The transverse-field Ising model on a polyhedron of 8 triangles and 2 quadrilaterals, at Γ = 4

With Pauli matrices on 8 sites, H = C − Γ Σ Xᵢ and C = Σ J ZᵢZⱼ over 16 bonds:
J = 2 on 1–2, 2–4, 5–6, 5–8, 6–7, 7–8
J = 1 on 1–3, 3–4, 3–6, 4–6, 6–8
J = −1 on 1–4, 2–3, 2–8, 4–5, 5–7
Bound the lowest energy E₀.

Bounds are rounded outwards (lower ones down, upper ones up), and the values g(b) are rounded down before they are summed. Errors come from the printed bounds.

C is least, −18, in 2 configurations, such as {1,4,5,7} down, which frustrates 3–6, 6–8. So −18 − 8×4 = −50 ≤ E₀ ≤ −32, the energy with every X = 1. Give each site half of its bonds' energy, of size at most ½Σ|J|. Xᵢ anticommutes with that, so E₀ ≥ −2×√(4² + 2²) − √(4² + 2.5²) − 4×√(4² + 3²) − √(4² + 3.5²) ≥ −38.977.

No off-diagonal element is positive, so E₀ ≥ min Hψ/ψ over configurations, for any ψ > 0 (Barta). Take ψ = r^(C/2) with r = 0.884. If flipping site i raises C by 2bᵢ, then Hψ/ψ = Σ g(bᵢ) with g(b) = −b/2 − 4×0.884ᵇ, which is at least −5.188 at b = 7, −4.909 at 6, −4.66 at 5, −4.443 at 4, −4.264 at 3, −4.126 at 2, −4.036 at 1, −4 at 0, −4.025 at −1, −4.119 at −2, −4.291 at −3, −4.551 at −4, −4.91 at −5, −5.382 at −6, −5.982 at −7. The worst configuration at each value of C:
C | configurations | down spins of the worst | Hψ/ψ
−18 | 2 | {1,4,5,7} | 3g(6) + g(5) + 2g(4) + g(3) + g(2) ≥ −36.663
−14 | 4 | {1,3,4,5,7} | g(6) + 2g(5) + 3g(4) + g(2) + g(−2) ≥ −35.803
−12 | 2 | {1,4,5,6,7} | 2g(6) + 3g(4) + g(2) + g(1) + g(−3) ≥ −35.6
−10 | 12 | {4,5,7} | g(6) + g(5) + 2g(4) + g(3) + g(2) + g(0) + g(−4) ≥ −35.396
−8 | 8 | {1,4,5} | 2g(6) + 2g(4) + g(2) + g(0) + g(−1) + g(−5) ≥ −35.765
−6 | 26 | {1,4,7} | g(6) + 2g(4) + g(3) + g(2) + g(0) + g(−1) + g(−6) ≥ −35.592
−4 | 16 | {1,3…7} | g(6) + g(4) + 3g(2) + g(1) + g(−4) + g(−5) ≥ −35.227
−2 | 28 | {1,3,4,7} | g(4) + g(3) + 2g(2) + g(1) + g(0) + g(−2) + g(−6) ≥ −34.496
0 | 42 | {2,3} | 4g(4) + g(−2) + g(−3) + g(−5) + g(−6) ≥ −36.474
2 | 42 | {1,2,4,6} | g(5) + g(2) + g(1) + 2g(0) + g(−2) + g(−4) + g(−6) ≥ −34.874
4 | 28 | {1,2,4,5} | g(4) + g(2) + 2g(0) + g(−1) + g(−2) + g(−5) + g(−6) ≥ −35.005
6 | 14 | {1,2,4,7} | g(3) + 3g(0) + g(−1) + g(−2) + 2g(−6) ≥ −35.172
8 | 22 | {2} | 3g(2) + g(−2) + g(−3) + g(−4) + g(−6) + g(−7) ≥ −36.703
12 | 10 | {1,2,4} | 3g(0) + g(−3) + g(−4) + g(−5) + 2g(−6) ≥ −36.516
So Barta's bound is E₀ ≥ −36.703.

The eigenvector certifies −34.51720 ≤ E₀ ≤ −34.51719. It has mean X ≈ 0.90, and weight ≈ 0.086 on the 2 minima of C. Optimized Barta and Rayleigh bounds, with sizes counted after symmetry, and errors from that upper end relative to the 2.51719 that it gains below −32:
  log ψ ∝ C (1 parameter): −36.675 (86%) and −34.450 (2.7%)
  a weight per bond (16 parameters): −35.222 (28%) and −34.491 (1.0%)
  + ZᵢZⱼ at distance 2 (27 parameters): −34.813 (12%) and −34.5154 (0.071%)
  + all ZᵢZⱼ (28 parameters): −34.774 (10%) and −34.5157 (0.059%)
  + any function of each bᵢ (50 parameters, 0.1 s): −34.566 (1.9%) and −34.5170 (<0.01%)
Minimizing ⟨H⟩ subject only to ⟨O†O⟩ ≥ 0 needs no enumeration. It gives −34.689 (6.8%; 92 moments) with O spanned by 1 and single Paulis, −34.689 (6.8%; 246 moments) with bond ZZ too and −34.5179 (0.028%; 1702 moments, 2 s) with all bond strings.

The two simple lower bounds at other fields, each retuned, with wC shared out among the sites and the rest bounded by C's minimum:
Γ | w | anticommutation ≥ | r | Barta ≥ | E₀ ≤
0.25 | 0.15 | −19.18 | 0.57 | −18.23 | −18.06
1 | 0.5 | −22.66 | 0.716 | −20.00 | −19.01
3 | 1 | −32.70 | 0.8532 | −30.06 | −27.62
10 | 1 | −83.06 | 0.9506 | −81.88 | −80.89